Which types of cubic operator raise the lower bound

Example 1: ScH(SH)₃⁻ (singlet), in the valence orbitals of 6-31G

ScH(SH)₃⁻, tetrahedral at the metal. Its nuclei are fixed at these points, in Å:
Sc −0.513 0.02 0
H2 −2.293 −0.015 0
S3 0.345 −2.264 0
H4 −0.808 −2.946 0
S5 0.277 1.186 −1.992
H6 −0.252 0.405 −2.944
S7 0.277 1.186 1.992
H8 −0.252 0.405 2.944
We keep 26 electrons in 22 localized RHF/6-31G valence orbitals, freeze 48 core electrons and leave out everything beyond the span of the intrinsic atomic orbitals (built on a minimal ANO-RCC basis, with no 4p shell on Sc). Filled in Hartree–Fock: 1 = σ(Sc–H2), 2 = σ(Sc–S3), 3 = σ(Sc–S5), 4 = σ(Sc–S7), 5 = sp(S3), 6 = pz(S3), 7 = σ(S3–H4), 8 = sp(S5), 9 = p(S5), 10 = σ(S5–H6), 11 = sp(S7), 12 = p(S7), 13 = σ(S7–H8). Empty: 14 = d(Sc), 15 = d′(Sc), 16 = d′′(Sc), 17 = d′′′(Sc), 18 = sd(Sc), 19 = σ*(Sc–H2), 20 = σ*(S3–H4), 21 = σ*(S5–H6), 22 = σ*(S7–H8).

H is the Hamiltonian in these orbitals, defined by its integrals rounded to doubles, and E₀ is its lowest singlet energy, in this finite basis and not the continuum. Energies are in millihartree, measured from the Hartree–Fock energy, rounded to −1954.70381 hartree. Hartree–Fock means the solution that our iterations reach, which need not be the lowest. Bounds are proved, rounding errors included, and other numbers are only computed. The bounds are rounded outwards, and the windows between them come from the printed numbers, as do percentages. A solve can stop short of its optimum, usually by under 0.1 millihartree, so two solves of the same program can differ slightly.

A lower bound L comes from a semidefinite program that writes H − L as a sum of squares, plus terms that vanish at this electron number and spin. The P, Q and G conditions supply the squares O†O in which O is a sum of terms a_p a_q (P), of terms a†_p a†_q (Q), or of terms a†_p a_q and a constant (G). The T2′ condition supplies (C + u)†(C + u) + (C + v)(C + v)†, whose three-body parts cancel. Here C is a sum of cubic terms a†_p a_q a_r, and u and v are sums of single annihilators. We use the doublet part of T2′, in which C has spin ½ and is a sum of terms E_pq a_r, where E_pq = a†_p↑ a_q↑ + a†_p↓ a_q↓. The dual program minimizes the energy over one- and two-electron density matrices that give the vanishing terms a zero mean and no allowed square a negative one. No real state need have these relaxed density matrices. A square's mean is a quadratic form in its coefficients, so each condition says that this form's matrix has no negative eigenvalue. To write it, we normal-order the terms with respect to Hartree–Fock, and count distinct products of spin-orbital operators as orthonormal.

An upper bound comes from a trial state, for which we try two or more choices of orbitals and starting point, suggested by a rough solve with T2′, and keep the most promising. Apart from the bound, we compute the state's second-order perturbation correction, from a random sample of its terms if there are too many to sum.

A selected-CI trial state of about 1.8 million determinants in localized orbitals gives E₀ ≤ −87.2, and second-order perturbation theory would lower its energy by 0.07. P, Q and G give E₀ ≥ −105.6, so the window between the bounds is 18.4 wide.

The whole T2′ matrix has rows for 22³ = 10648 index triples pqr. It gives E₀ ≥ −88.1, a window of 0.9. We now build it up by type, with u and v ranging over all orbitals. We sort the orbitals into classes: n = 5, 6, 8, 9, 11, 12 (filled, on one atom); f = 1–4, 7, 10, 13 (other filled); e = 14–22 (empty). A pattern such as e†ne stands for the terms a†_p a_q a_r with p in e, one of q and r in n and the other in e, and ∗ is any orbital. Each round tries adding each of several patterns, and keeps the one that gains most per new triple. We stop after 11 rounds, or sooner if we have 94% of the whole matrix's gain or fewer than three candidates.

Before trying a change, we find the lowest and the fifth-lowest eigenvalue of the enlarged T2′ matrix at the present relaxed density matrices, in thousandths. A negative eigenvalue is a violation, and any above −0.05 is shown as 0.

We consider the patterns with at most one ∗. A round's candidates are those that hold under 45% of all triples and would add something, counting as one any that would add the same triples. If that makes 20 or more, we cut them down to those that would add at least 10% to our triples, or at least 2% of all triples. If there are more than twelve candidates, we make a quick estimate of the lowest eigenvalue with each, and try the seven with the lowest ratio of that to (new triples)^0.6, and four others at random.

Round 1. We try 11 of the 33 candidates.
pattern | new triples | lowest eigenvalue | fifth
n†nf | 504 | 0 | 0
f†fe | 882 | −3.0 | −1.4
f†f∗ | 1813 | −3.8 | −2.0
f†e∗ | 2205 | −4.8 | −2.7
e†ff | 441 | −3.0 | 0
e†f∗ | 2331 | −10.5 | −3.8
e†ee | 729 | −3.2 | −1.5
e†e∗ | 2835 | −5.4 | −4.0
∗†nf | 1848 | −0.8 | 0
∗†ff | 1078 | −3.6 | −0.6
∗†ee | 1782 | −6.5 | −3.8
Gains (here and below, from the unrounded bounds), largest first: ∗†ee 5.8, e†e∗ 3.2, e†f∗ 2.9, f†e∗ 2.3, f†f∗ 0.86, f†fe 0.60, ∗†ff 0.30, e†ff 0.23, e†ee 0.21, n†nf 0.01, ∗†nf 0.01.
We add ∗†ee, which makes 1782 triples and gives E₀ ≥ −99.7, a window of 12.5.

Round 2, with ∗†ee. We try 11 of the 29 candidates.
pattern | new triples | lowest eigenvalue | fifth
n†nn | 216 | −0.2 | −0.1
n†ne | 648 | −1.5 | −1.1
f†nf | 588 | −1.7 | −1.1
f†ff | 343 | −6.2 | −2.5
f†f∗ | 1813 | −7.8 | −4.8
e†ne | 972 | −2.3 | −1.3
e†ff | 441 | −5.0 | −0.9
e†fe | 1134 | −7.3 | −4.6
e†f∗ | 2331 | −7.5 | −6.8
e†e∗ | 2106 | −8.4 | −5.4
∗†ff | 1078 | −7.0 | −4.9
Gains, largest first: e†e∗ 4.6, e†f∗ 4.4, f†f∗ 4.3, e†fe 3.2, ∗†ff 2.6, f†ff 1.6, e†ff 1.1, e†ne 0.96, n†ne 0.74, f†nf 0.73, n†nn 0.10.
We add f†ff, which makes 2125 triples and gives E₀ ≥ −98.1, a window of 10.9.

Round 3, with ∗†ee and f†ff. We try 11 of the 28 candidates.
pattern | new triples | lowest eigenvalue | fifth
n†nf | 504 | −2.8 | −1.3
n†n∗ | 1368 | −3.1 | −2.0
n†fe | 756 | −1.9 | −1.1
f†fe | 882 | −2.9 | −1.5
f†e∗ | 1638 | −3.8 | −2.3
e†ff | 441 | −2.5 | −0.4
e†fe | 1134 | −3.7 | −2.7
e†e∗ | 2106 | −4.8 | −3.3
∗†ne | 2376 | −2.9 | −2.0
∗†ff | 735 | −2.6 | −0.9
∗†fe | 2772 | −4.6 | −3.9
Gains, largest first: ∗†fe 4.9, e†e∗ 4.2, f†e∗ 3.1, e†fe 2.9, ∗†ne 2.2, n†n∗ 1.9, f†fe 1.7, n†nf 1.0, n†fe 1.0, ∗†ff 0.93, e†ff 0.76.
We add e†fe, which makes 3259 triples and gives E₀ ≥ −95.2, a window of 8.0.

Round 4, with ∗†ee, f†ff and e†fe. We try 11 of the 26 candidates.
pattern | new triples | lowest eigenvalue | fifth
n†nn | 216 | −0.7 | −0.3
n†nf | 504 | −1.2 | −0.7
n†ff | 294 | −0.9 | −0.3
n†e∗ | 1404 | −2.0 | −1.1
f†nn | 252 | −1.0 | −0.2
f†e∗ | 1638 | −1.5 | −1.3
e†ne | 972 | −1.3 | −1.0
e†ff | 441 | −1.3 | −0.1
e†f∗ | 1197 | −2.3 | −0.5
∗†ne | 2376 | −1.9 | −1.4
∗†ff | 735 | −1.4 | −0.4
Gains, largest first: f†e∗ 2.3, ∗†ne 2.1, n†e∗ 1.5, e†ne 1.3, n†nf 1.1, e†f∗ 1.0, f†nn 0.77, ∗†ff 0.63, e†ff 0.39, n†nn 0.36, n†ff 0.27.
We add f†nn, which makes 3511 triples and gives E₀ ≥ −94.5, a window of 7.3.

Round 5, with ∗†ee, f†ff, e†fe and f†nn. We try 11 of the 25 candidates.
pattern | new triples | lowest eigenvalue | fifth
n†nn | 216 | −0.4 | −0.1
n†ne | 648 | −1.1 | −0.5
n†ff | 294 | −0.8 | −0.2
n†fe | 756 | −1.1 | −0.5
n†e∗ | 1404 | −1.9 | −0.9
f†n∗ | 1344 | −1.1 | −0.8
f†f∗ | 1470 | −1.4 | −0.9
e†n∗ | 2052 | −1.4 | −1.1
e†ff | 441 | −1.3 | −0.1
e†f∗ | 1197 | −2.3 | −0.6
∗†ff | 735 | −1.3 | −0.3
Gains, largest first: f†f∗ 2.2, n†e∗ 1.4, f†n∗ 1.4, e†n∗ 1.4, e†f∗ 1.0, n†fe 0.75, ∗†ff 0.63, n†ne 0.59, e†ff 0.41, n†ff 0.26, n†nn 0.17.
We add f†f∗, which makes 4981 triples and gives E₀ ≥ −92.3, a window of 5.1.

Round 6, with ∗†ee, f†ff, e†fe, f†nn and f†f∗. We try 11 of the 19 candidates.
pattern | new triples | lowest eigenvalue | fifth
n†nf | 504 | −0.8 | −0.5
n†ne | 648 | −1.0 | −0.4
n†n∗ | 1368 | −1.1 | −0.8
n†fe | 756 | −0.4 | −0.2
n†e∗ | 1404 | −1.2 | −0.6
e†nn | 324 | −0.3 | −0.1
e†ne | 972 | −1.2 | −0.5
e†n∗ | 2052 | −1.3 | −0.9
e†f∗ | 1197 | −1.1 | −0.3
∗†nn | 540 | −0.4 | −0.2
∗†ne | 2376 | −1.4 | −1.1
Gains, largest first: ∗†ne 2.2, n†n∗ 1.9, e†n∗ 1.6, n†e∗ 1.4, e†ne 1.2, n†nf 0.98, e†f∗ 0.88, n†ne 0.74, n†fe 0.41, ∗†nn 0.30, e†nn 0.19.
We add n†nf, which makes 5485 triples and gives E₀ ≥ −91.3, a window of 4.1.

Round 7, with ∗†ee, f†ff, e†fe, f†nn, f†f∗ and n†nf. We try 11 of the 17 candidates.
pattern | new triples | lowest eigenvalue | fifth
n†nn | 216 | −0.3 | −0.1
n†ne | 648 | −0.6 | −0.5
n†n∗ | 864 | −0.7 | −0.6
n†fe | 756 | −0.4 | −0.2
n†e∗ | 1404 | −0.9 | −0.6
f†ne | 756 | −0.6 | −0.4
e†nf | 756 | −0.3 | −0.1
e†ne | 972 | −0.9 | −0.5
e†ff | 441 | −0.5 | −0.1
e†f∗ | 1197 | −1.1 | −0.3
∗†ff | 735 | −0.6 | −0.2
Gains, largest first: n†e∗ 1.3, n†n∗ 0.92, e†ne 0.91, e†f∗ 0.89, n†ne 0.83, n†fe 0.52, f†ne 0.50, ∗†ff 0.47, e†ff 0.37, e†nf 0.24, n†nn 0.12.
We add n†ne, which makes 6133 triples and gives E₀ ≥ −90.5, a window of 3.3.

Round 8, with ∗†ee, f†ff, e†fe, f†nn, f†f∗, n†nf and n†ne. We try 11 of the 14 candidates.
pattern | new triples | lowest eigenvalue | fifth
n†nn | 216 | −0.4 | −0.1
n†ff | 294 | −0.1 | −0.1
n†f∗ | 1050 | −0.5 | −0.2
f†ne | 756 | −0.5 | −0.3
e†nn | 324 | −0.2 | −0.1
e†ne | 972 | −0.7 | −0.4
e†n∗ | 2052 | −1.1 | −0.6
e†ff | 441 | −0.6 | −0.1
e†f∗ | 1197 | −1.0 | −0.4
∗†nn | 540 | −0.4 | −0.1
∗†ff | 735 | −0.6 | −0.2
Gains, largest first: e†n∗ 1.2, e†f∗ 0.86, e†ne 0.84, n†f∗ 0.52, ∗†ff 0.48, e†ff 0.40, f†ne 0.38, ∗†nn 0.27, e†nn 0.18, n†ff 0.10, n†nn 0.09.
We add e†ff, which makes 6574 triples and gives E₀ ≥ −90.1, a window of 2.9.

Round 9, with ∗†ee, f†ff, e†fe, f†nn, f†f∗, n†nf, n†ne and e†ff.
pattern | new triples | lowest eigenvalue | fifth
n†nn | 216 | −0.3 | −0.1
n†ff | 294 | −0.2 | −0.1
n†fe | 756 | −0.4 | −0.2
n†f∗ | 1050 | −0.5 | −0.2
f†ne | 756 | −0.5 | −0.3
e†nn | 324 | −0.2 | −0.1
e†nf | 756 | −0.4 | −0.2
e†ne | 972 | −0.6 | −0.3
e†n∗ | 2052 | −1.1 | −0.6
∗†nn | 540 | −0.3 | −0.1
∗†ne | 1728 | −0.7 | −0.5
Gains, largest first: e†n∗ 1.6, ∗†ne 1.0, e†ne 0.78, n†f∗ 0.47, e†nf 0.46, n†fe 0.40, f†ne 0.37, ∗†nn 0.27, e†nn 0.20, n†nn 0.08, n†ff 0.08.
We add e†ne, which makes 7546 triples and gives E₀ ≥ −89.3, a window of 2.1.

Round 10, with ∗†ee, f†ff, e†fe, f†nn, f†f∗, n†nf, n†ne, e†ff and e†ne.
pattern | new triples | lowest eigenvalue | fifth
n†nn | 216 | −0.1 | 0
n†ff | 294 | −0.1 | 0
n†fe | 756 | −0.2 | −0.1
n†f∗ | 1050 | −0.3 | −0.1
f†ne | 756 | −0.4 | −0.2
e†nn | 324 | −0.1 | 0
e†nf | 756 | −0.4 | −0.1
e†n∗ | 1080 | −0.7 | −0.4
∗†nn | 540 | −0.1 | −0.1
Gains, largest first: e†n∗ 0.77, e†nf 0.35, n†f∗ 0.31, n†fe 0.26, f†ne 0.25, ∗†nn 0.23, e†nn 0.11, n†nn 0.10, n†ff 0.03.
We add e†n∗, which makes 8626 triples and gives E₀ ≥ −88.5, a window of 1.3.

So 81% of the triples gain 17.1 of the possible 17.5, or 98%.

Example 2: [HC≡C···H···SH]⁻ with H1 2.34 Å from C2 and 1.33 Å from S (singlet), in the valence orbitals of 6-31G

The definitions and methods carry over from above, with every symbol now referring to this example.

The reacting complex [HC≡C···H···SH]⁻, with H1 2.34 Å from C2 and 1.33 Å from S, in a straight line. Its nuclei are fixed at these points, in Å:
H1 0.053 0.553 0
C2 0.011 −1.787 0
C3 −0.01 −2.98 0
H4 −0.029 −4.03 0
S 0.076 1.883 0
H6 −1.248 1.961 0
We keep 18 electrons in 15 localized RHF/6-31G valence orbitals, freeze 14 core electrons and leave out everything beyond the span of the intrinsic atomic orbitals (built on a minimal ANO-RCC basis). Filled in Hartree–Fock: 1 = σ(H1–S), 2 = sp(C2), 3 = σ(C2–C3), 4 = π(C2–C3), 5 = πz(C2–C3), 6 = σ(C3–H4), 7 = sp(S), 8 = pz(S), 9 = σ(S–H6). Empty: 10 = σ*(H1–S), 11 = σ*(C2–C3), 12 = π*(C2–C3), 13 = πz*(C2–C3), 14 = σ*(C3–H4), 15 = σ*(S–H6).

Energies are in millihartree, measured from the Hartree–Fock energy, rounded to −474.80128 hartree.

A selected-CI trial state of about 200,000 determinants in localized orbitals gives E₀ ≤ −157.2, and second-order perturbation theory would lower its energy by less than 0.01. P, Q and G give E₀ ≥ −183.7, so the window between the bounds is 26.5 wide.

The whole T2′ matrix has rows for 15³ = 3375 index triples pqr. It gives E₀ ≥ −158.2, a window of 1.0. We now build it up by type, with u and v ranging over all orbitals. We sort the orbitals into classes: c = 4, 5, 12, 13 (most correlated, with an occupation in the trial state more than 0.04 from Hartree–Fock's); f = 1–3, 6–9 (other filled); e = 10, 11, 14, 15 (other empty). A pattern such as e†ce stands for the terms a†_p a_q a_r with p in e, one of q and r in c and the other in e, and ∗ is any orbital.

We consider the patterns with at most one ∗. A round's candidates are all those that would add something, counting as one any that would add the same triples. If that makes 20 or more, we cut them down to those that would add at least 10% to our triples.

Round 1. We try 11 of the 33 candidates.
pattern | new triples | lowest eigenvalue | fifth
c†cc | 64 | −5.3 | −4.6
c†cf | 224 | −4.5 | −1.9
c†ce | 128 | −0.4 | 0
c†c∗ | 416 | −9.8 | −6.3
c†ff | 196 | 0 | 0
f†c∗ | 728 | −4.9 | −3.7
f†fe | 392 | −4.6 | −2.9
e†f∗ | 644 | −3.8 | −2.1
e†ee | 64 | −2.8 | −0.5
∗†cc | 240 | −5.5 | −4.7
∗†ee | 240 | −3.1 | −1.1
Gains (here and below, from the unrounded bounds), largest first: c†c∗ 4.7, f†fe 2.0, f†c∗ 1.9, e†f∗ 1.4, ∗†cc 1.0, ∗†ee 0.87, c†cf 0.76, c†cc 0.50, e†ee 0.05, c†ce 0.02, c†ff 0.02.
We add c†c∗, which makes 416 triples and gives E₀ ≥ −179.0, a window of 21.8.

Round 2, with c†c∗. We try 11 of the 29 candidates.
pattern | new triples | lowest eigenvalue | fifth
c†ff | 196 | −6.5 | −0.2
f†cc | 112 | −7.4 | −3.8
f†fe | 392 | −6.1 | −3.6
f†ee | 112 | −4.6 | −1.7
e†cc | 64 | −3.7 | −1.3
e†cf | 224 | −3.8 | −0.2
e†ff | 196 | −9.2 | −1.4
e†ee | 64 | −5.1 | −1.1
∗†cc | 176 | −8.2 | −4.3
∗†cf | 616 | −7.8 | −3.3
∗†ce | 352 | −6.3 | −2.5
Gains, largest first: f†fe 6.4, e†ff 5.1, f†ee 4.1, ∗†cc 3.8, f†cc 3.0, ∗†cf 2.8, e†ee 2.2, c†ff 1.4, e†cc 1.2, ∗†ce 1.2, e†cf 0.45.
We add f†ee, which makes 528 triples and gives E₀ ≥ −174.9, a window of 17.7.

Round 3, with c†c∗ and f†ee. We try 11 of the 28 candidates.
pattern | new triples | lowest eigenvalue | fifth
c†f∗ | 420 | −6.2 | −3.3
f†cc | 112 | −8.9 | −3.8
f†c∗ | 728 | −9.5 | −4.5
f†ff | 343 | −7.5 | −2.7
f†fe | 392 | −5.4 | −2.9
f†e∗ | 616 | −5.4 | −2.9
e†cc | 64 | −3.3 | −0.9
e†fe | 224 | −6.6 | −3.5
e†ee | 64 | −4.2 | −1.3
∗†cc | 176 | −9.1 | −4.1
∗†ee | 128 | −4.3 | −1.9
Gains, largest first: f†c∗ 6.2, ∗†cc 5.6, f†cc 4.9, f†e∗ 4.9, f†fe 4.5, f†ff 3.8, e†fe 3.4, c†f∗ 2.4, ∗†ee 2.2, e†ee 2.1, e†cc 1.1.
We add f†cc, which makes 640 triples and gives E₀ ≥ −170.0, a window of 12.8.

Round 4, with c†c∗, f†ee and f†cc. We try 11 of the 26 candidates.
pattern | new triples | lowest eigenvalue | fifth
f†ff | 343 | −8.2 | −2.4
f†fe | 392 | −4.6 | −2.4
f†f∗ | 1127 | −9.2 | −4.7
e†ff | 196 | −4.1 | −0.2
e†fe | 224 | −7.1 | −3.2
e†f∗ | 644 | −7.4 | −4.3
e†ee | 64 | −4.6 | −1.1
e†e∗ | 416 | −7.6 | −4.4
∗†ff | 735 | −8.4 | −3.2
∗†fe | 840 | −8.0 | −4.9
∗†ee | 128 | −4.8 | −1.1
Gains, largest first: ∗†fe 6.0, e†f∗ 5.6, f†f∗ 5.2, ∗†ff 4.9, e†e∗ 4.2, f†fe 3.9, e†fe 3.0, e†ff 2.7, e†ee 2.2, ∗†ee 2.2, f†ff 1.7.
We add e†ee, which makes 704 triples and gives E₀ ≥ −167.9, a window of 10.7.

Round 5, with c†c∗, f†ee, f†cc and e†ee. We try 11 of the 22 candidates.
pattern | new triples | lowest eigenvalue | fifth
c†ff | 196 | −1.1 | −0.3
f†cf | 392 | −1.4 | −0.5
f†ce | 224 | −2.1 | −0.3
f†ff | 343 | −5.6 | −1.5
f†fe | 392 | −3.7 | −2.2
e†ff | 196 | −5.3 | −0.5
e†fe | 224 | −4.3 | −1.8
e†f∗ | 644 | −5.9 | −3.3
e†e∗ | 352 | −4.4 | −1.9
∗†cf | 616 | −3.0 | −1.2
∗†ff | 735 | −5.9 | −3.1
Gains, largest first: e†f∗ 4.2, ∗†ff 4.0, f†fe 3.5, e†ff 2.5, e†fe 2.0, e†e∗ 2.0, f†ff 1.5, ∗†cf 0.81, f†ce 0.76, c†ff 0.26, f†cf 0.06.
We add e†ff, which makes 900 triples and gives E₀ ≥ −165.4, a window of 8.2.

Round 6, with c†c∗, f†ee, f†cc, e†ee and e†ff. We try 11 of the 21 candidates.
pattern | new triples | lowest eigenvalue | fifth
c†fe | 224 | −1.0 | −0.3
c†e∗ | 288 | −1.2 | −0.5
f†ce | 224 | −1.8 | −0.4
f†c∗ | 616 | −2.8 | −1.1
f†ff | 343 | −1.8 | −0.9
f†fe | 392 | −3.4 | −1.8
f†e∗ | 616 | −3.5 | −2.2
e†cf | 224 | −1.7 | −0.2
e†fe | 224 | −1.7 | −0.5
∗†ce | 352 | −2.2 | −0.8
∗†fe | 840 | −3.8 | −2.2
Gains, largest first: ∗†fe 4.0, f†e∗ 3.8, f†fe 3.4, e†fe 1.5, f†ff 1.3, f†c∗ 1.1, ∗†ce 0.80, f†ce 0.63, e†cf 0.39, c†e∗ 0.20, c†fe 0.14.
We add f†fe, which makes 1292 triples and gives E₀ ≥ −162.0, a window of 4.8.

Round 7, with c†c∗, f†ee, f†cc, e†ee, e†ff and f†fe. We try 11 of the 18 candidates.
pattern | new triples | lowest eigenvalue | fifth
c†fe | 224 | −1.0 | −0.3
c†f∗ | 420 | −1.7 | −0.8
f†ce | 224 | −1.4 | −0.3
f†c∗ | 616 | −2.0 | −0.7
f†ff | 343 | −0.5 | −0.1
f†f∗ | 735 | −0.9 | −0.4
e†cf | 224 | −1.3 | −0.3
e†c∗ | 416 | −2.0 | −0.9
e†f∗ | 448 | −1.6 | −0.4
∗†ce | 352 | −1.7 | −0.4
∗†ff | 539 | −0.9 | −0.5
Gains, largest first: e†c∗ 1.3, f†c∗ 0.84, e†f∗ 0.84, ∗†ff 0.62, f†f∗ 0.56, ∗†ce 0.55, c†f∗ 0.53, f†ff 0.50, f†ce 0.45, e†cf 0.07, c†fe 0.05.
We add e†c∗, which makes 1708 triples and gives E₀ ≥ −160.7, a window of 3.5.

Round 8, with c†c∗, f†ee, f†cc, e†ee, e†ff, f†fe and e†c∗. We try 11 of the 13 candidates.
pattern | new triples | lowest eigenvalue | fifth
c†ff | 196 | −1.3 | −0.1
c†f∗ | 420 | −1.8 | −0.4
c†ee | 64 | −0.3 | 0
c†e∗ | 288 | −0.4 | −0.1
f†cf | 392 | −1.1 | −0.5
f†ce | 224 | −0.8 | −0.1
f†c∗ | 616 | −1.7 | −0.6
f†ff | 343 | −0.3 | −0.2
f†f∗ | 735 | −1.3 | −0.6
∗†ff | 539 | −1.6 | −0.4
∗†fe | 448 | −0.4 | −0.3
Gains, largest first: f†c∗ 0.86, f†f∗ 0.83, ∗†ff 0.83, c†f∗ 0.73, ∗†fe 0.65, f†cf 0.53, c†ff 0.43, f†ff 0.38, f†ce 0.32, c†e∗ 0.26, c†ee 0.12.
We add c†ff, which makes 1904 triples and gives E₀ ≥ −160.3, a window of 3.1.

Round 9, with c†c∗, f†ee, f†cc, e†ee, e†ff, f†fe, e†c∗ and c†ff.
pattern | new triples | lowest eigenvalue | fifth
c†fe | 224 | −0.7 | −0.2
c†ee | 64 | −0.3 | 0
c†e∗ | 288 | −0.7 | −0.3
f†cf | 392 | −1.5 | −0.4
f†ce | 224 | −0.6 | −0.1
f†c∗ | 616 | −1.7 | −0.4
f†ff | 343 | −0.3 | −0.2
f†f∗ | 735 | −1.6 | −0.5
e†fe | 224 | −0.6 | −0.1
∗†fe | 448 | −0.7 | −0.4
Gains, largest first: f†f∗ 1.2, f†c∗ 1.1, f†cf 0.87, ∗†fe 0.71, e†fe 0.48, f†ff 0.40, c†e∗ 0.34, c†fe 0.30, f†ce 0.24, c†ee 0.08.
We add f†cf, which makes 2296 triples and gives E₀ ≥ −159.4, a window of 2.2.

So 68% of the triples gain 24.3 of the possible 25.5, or 95%.